Stark shift of 2-acetylfuran at 40 kV/cm

Treat 2-acetylfuran (SMILES CC(=O)c1ccco1), with the dihedral O–C–C–O near 180°, as a rigid rotor with principal axes a, b and c, ignoring nuclear spin and any torsion or inversion (whose tunnelling can average away a component of a real dipole). Its calculated dipole (B3LYP/def2-SVPD) is 2.79 D along the a axis and 1.94 D along the b axis. With no angular momentum about the field, a state is a function of the field's direction n = (x, y, z) in the frame (a, b, c). In GHz, with its rounded rotational constants, a coupling of 0.5034 per D·kV/cm and L = −i n×∇ on the unit sphere,

H = 4.84 L_x² + 1.62 L_y² + 1.23 L_z² − 56.2x − 39.1y.

Bound its lowest eigenvalue E, and how well 40 kV/cm orients the dipole. All claims are about this model, not about experiment.

Bounds, including derived ones and any figure marked "at least", are rounded outwards (lower ones down, upper ones up), and the field term's minimum is rounded down. Gaps and percentages come from the printed bounds.

The field term alone gives E ≥ −68.4635. To use the kinetic energy, take Barta's bound E ≥ min Hψ/ψ with ψ = exp(k·n). The linear part of this local energy is (2.85k_x − 56.2)x + (6.07k_y − 39.1)y, when k_z = 0, and the rest is −4.84(n×k)_x² − 1.62(n×k)_y² − 1.23(n×k)_z². Cancelling the linear part, with k ≈ (19.7, 6.44, 0), proves E ≥ −831, worse than before. The better choice k = (3.1, 1.8, 0) has

Hψ/ψ ≈ −47.365x − 28.174y − 3.985x² + 13.727xy − 11.82y² − 31.25z².

Add 31.25(x² + y² + z² − 1), which is zero, and complete the squares:

27.26(x + 0.2517y − 0.8686)² + 17.7(y − 0.459)² + 0.0002z² − 55.551.

Done in exact fractions, this gives E ≥ −55.56.

From above, k = (3.8, 2.2, 0) has |⟨n⟩| = coth 2|k| − 1/(2|k|) = 0.886128, with |k| = 4.39090, and energy (0.886128/4.39090)(1.425·3.8² + 3.035·2.2² − 56.2·3.8 − 39.1·2.2). Hence E ≤ −53.34.

For a convergent ladder, keep the spherical harmonics up to J, and within the rest replace the field term by its minimum, about −68.4635. That lowers H and leaves only shell J + 1 coupled; higher shells lie above 1.23(J + 2)(J + 3) − 68.4635. At J = 0 the coupled levels solve E = −56.2²/[3(−65.61 − E)] − 39.1²/[3(−62.39 − E)], the rest of shell 1 lies at −62.00, and the bound is the least of all these.

J | lower | Ritz (upper) | gap/|E| | time
0 | −84 | 0 | 157% | 5 ms
1 | −78 | −37 | 77% | 4 ms
2 | −70 | −48 | 41% | 5 ms
3 | −60.1 | −52.3 | 15% | 7 ms
4 | −54.17 | −53.27 | 1.7% | 7 ms
5 | −53.512 | −53.447 | 0.12% | 7 ms
6 | −53.4732 | −53.4690 | 0.0079% | 10 ms
7 | −53.47113 | −53.47091 | 0.00041% | 10 ms
8 | −53.471034 | −53.471025 | 1.7×10⁻⁵% | 20 ms
9 | −53.471031 | −53.471030 | 1.9×10⁻⁶% | 30 ms

So the exponentials miss E by 3.9% from below and 0.25% from above, and the ladder passes them at J = 4 and J = 5. Second-order perturbation theory, −(56.2²/2.85 + 39.1²/6.07)/3 = −453, is too low by at least 390. Harmonic libration about the field, with quanta 12.98 and 19.12, gives half their sum less 68.4635, or −52.41, too high by at least 1.0. Taken alone, the dipole along a gives [−44.281, −44.280] and the dipole along b gives [−25.641, −25.640]; their sum is too low by at least 16.

E is concave in the field, and its slope against the relative field is −√(56.2² + 39.1²)⟨cos⟩, for the angle between dipole and field. At 39.6 and 40.4 kV/cm it is at least −52.86701 and −54.07546, against at most −53.47103 midway. So (−52.86701 + 53.47103)/0.01 ≤ √(56.2² + 39.1²)⟨cos⟩ ≤ (−53.47103 + 54.07546)/0.01, and for 2-acetylfuran ⟨cos⟩ lies in [0.88225, 0.88286]. The last Ritz state has ⟨n⟩ = (0.765, 0.446, 0), uncertified, for a dipole along (0.821, 0.571, 0). The next eigenvalue of this H, 2.85 above E without a field, lies in [−39.15151, −39.15149] by the last row's matrices, which is 14.3195 to 14.3196 above it.

Gaps and ratios use the printed bounds unless stated. Intermediate decimals and uncertified values are each rounded from full precision. The comparisons with E use the table's best bounds, which are tighter than the worked exponentials'.